Order of two Bloch levels at Γ in a hexagonal lattice with space group P6₃/mcm

A particle in the infinite continuum has H = −∇² + V, with

V = 0.3 C₁ + 0.3 C₂ + 0.3 C₃
C₁ = cos x + cos y + cos(x − y)
C₂ = cos 2z
C₃ = [sin(2x − y) − sin(x − 2y) − sin(x + y)] sin z

The coordinates are the phases bᵢ·r of the cell's reciprocal basis, so ∇² = ∂x² + ∂x∂y + ∂y² + 0.5∂z², with energies in units of ħ²b₁²/2m. Reciprocal vectors G = (h, j, l) have integer entries, and |G|² = h² + hj + j² + 0.5l².

At Bloch vector k = (0, 0, 0), sector A is even under (x, y, z) → (−x, −x + y, z), and odd under (−y, −x, z + π) and (−x + y, y, −z). Sector B is even under (−x, −x + y, z), and odd under (−y, −x, z + π) and (y, x, −z + π). Bound their lowest levels, E_A and E_B, and Δ = E_B − E_A.

Bounds are rounded outwards (lower ones down, upper ones up), and each term in a sum's upper bound is rounded up. Percentages, and bounds on Δ for this V, come from the printed numbers.

Term by term V ≥ −(0.3×3 + 0.3×1 + 0.3×3) = −2.1, and subdividing the cell proves V ≥ v = −1.15.

Sector A has symmetrized waves of kinetic energy 0.5, 1.5, 3, …, of which five are needed.

function | kinetic energy t | mean square
f₁ = sin z | 0.5 | 1/2
f₂ = [cos x + cos y + cos(x − y)] sin z | 1.5 | 3/4
f₃ = sin(2x − y) − sin(x − 2y) − sin(x + y) | 3 | 3/2
f₄ = sin 3z | 4.5 | 1/2
f₅ = [sin(2x − y) − sin(x − 2y) − sin(x + y)] cos 2z | 5 | 3/4

C₁f₁ = f₂
C₂f₁ = −(1/2) f₁ + (1/2) f₄
C₃f₁ = (1/2) f₃ − (1/2) f₅
Vf₁ = −0.15 f₁ + 0.3 f₂ + 0.15 f₃ + 0.15 f₄ − 0.15 f₅

So f₁ has energy θ = 0.5 − 0.15 = 0.35, and squared couplings (after normalization) w₂ = 0.3²×(3/2) = 0.135, w₃ = 0.15²×3 = 0.0675, w₄ = 0.15² = 0.0225 and w₅ = 0.15²×(3/2) = 0.03375. Orthogonal to f₁, H ≥ t + v ≥ 1.5 − 1.15 = 0.35. By the Schur complement, any E below 0.35 with Σ w/(t + v − E) ≤ θ − E is a lower bound. At E = −0.05 the sum is 0.135/0.4 + 0.0675/1.9 + 0.0225/3.4 + 0.03375/3.9 ≤ 0.338 + 0.036 + 0.007 + 0.009 = 0.390, and θ − E = 0.4, so E_A ≥ −0.05. Temple's inequality gives nothing from f₁, since 0.35, the bound on the sector's second level, doesn't exceed θ. V averages 0.15 in f₂, so f₁ + u f₂ has energy (0.35 + 0.9 u + 2.475 u²)/(1 + 1.5 u²), and u = −0.21 gives E_A ≤ 0.26.

Sector B starts at t = 0.5, 1.5, 3.5, …, of which four are needed.

function | t | mean square
g₁ = cos z | 0.5 | 1/2
g₂ = [cos x + cos y + cos(x − y)] cos z | 1.5 | 3/4
g₃ = cos 3z | 4.5 | 1/2
g₄ = [sin(2x − y) − sin(x − 2y) − sin(x + y)] sin 2z | 5 | 3/4

C₁g₁ = g₂
C₂g₁ = (1/2) g₁ + (1/2) g₃
C₃g₁ = (1/2) g₄
Vg₁ = 0.15 g₁ + 0.3 g₂ + 0.15 g₃ + 0.15 g₄

Here θ = 0.5 + 0.15 = 0.65, and w₂ = 0.3²×(3/2) = 0.135, w₃ = 0.15² = 0.0225 and w₄ = 0.15²×(3/2) = 0.03375. E must stay below 1.5 − 1.15 = 0.35. At E = 0.09 the sum is 0.135/0.26 + 0.0225/3.26 + 0.03375/3.76 ≤ 0.520 + 0.007 + 0.009 = 0.536, and θ − E = 0.56, so E_B ≥ 0.09. Temple fails, as 0.35 ≤ θ. V averages 0.45 in g₂, so g₁ + u g₂ has energy (0.65 + 0.9 u + 2.925 u²)/(1 + 1.5 u²), and u = −0.21 gives E_B ≤ 0.56.

So far −0.17 ≤ Δ ≤ 0.61, which leaves the order open. Now let P project on a sector's n functions of least kinetic energy, listed above or not. Ritz's upper bound ignores the rest. Schur's lower bound keeps the couplings to them, but lowers V to −1.15 among them. Aronszajn's lowers W = V + 1.15 ≥ 0 to WP(PWP)⁻¹PW, and also bounds the second level, which Temple's inequality needs.

sector | n | Ritz (upper) | Schur | Aronszajn | Temple | (upper − best lower)/splitting | time
A | 1 | 0.35 | −0.05 | 0.02 | −0.34 | 102% | 5 ms
A | 3 | 0.231 | 0.210 | 0.211 | 0.179 | 6.2% | 4 ms
A | 7 | 0.2161 | 0.2144 | 0.2145 | 0.2102 | 0.50% | 4 ms
A | 16 | 0.214790 | 0.214764 | 0.214764 | 0.214589 | 0.0080% | 5 ms
A | 36 | 0.21476648 | 0.21476643 | 0.21476643 | 0.21476586 | 1.5×10⁻⁵% | 6 ms
B | 1 | 0.65 | 0.09 | 0.16 | −0.08 | 152% | 4 ms
B | 3 | 0.552 | 0.533 | 0.534 | 0.513 | 5.6% | 4 ms
B | 7 | 0.53803 | 0.53779 | 0.53779 | 0.53679 | 0.074% | 4 ms
B | 16 | 0.5378307 | 0.5378251 | 0.5378252 | 0.5377837 | 0.0017% | 4 ms

Hence 0.32305872 ≤ Δ ≤ 0.32306427, and A is lower. Among all the levels at this k (uncertified), E_A is band 2 and E_B is band 3.

First-order perturbation theory gives Δ = 0.3. Second order gives 0.35 − 0.135/1 − 0.0675/2.5 − 0.0225/4 − 0.03375/4.5 ≈ 0.175 for A, which is provably too low, by about 12% of |Δ|. For B it gives 0.65 − 0.135/1 − 0.0225/4 − 0.03375/4.5 ≈ 0.502, which is provably too low, by about 11% of |Δ|.

By Hellmann–Feynman, ⟨C⟩ is a level's slope in that term's amplitude. The means in the converged states are uncertified, and the last column is proved.

term | mean in f₁ | in state A | in g₁ | in state B | Δ without the term
C₁ | 0 | −0.54 | 0 | −0.56 | [0.326, 0.327]
C₂ | −1/2 | −0.54 | 1/2 | 0.46 | [0.0237, 0.0238]
C₃ | 0 | −0.21 | 0 | −0.05 | [0.299, 0.300]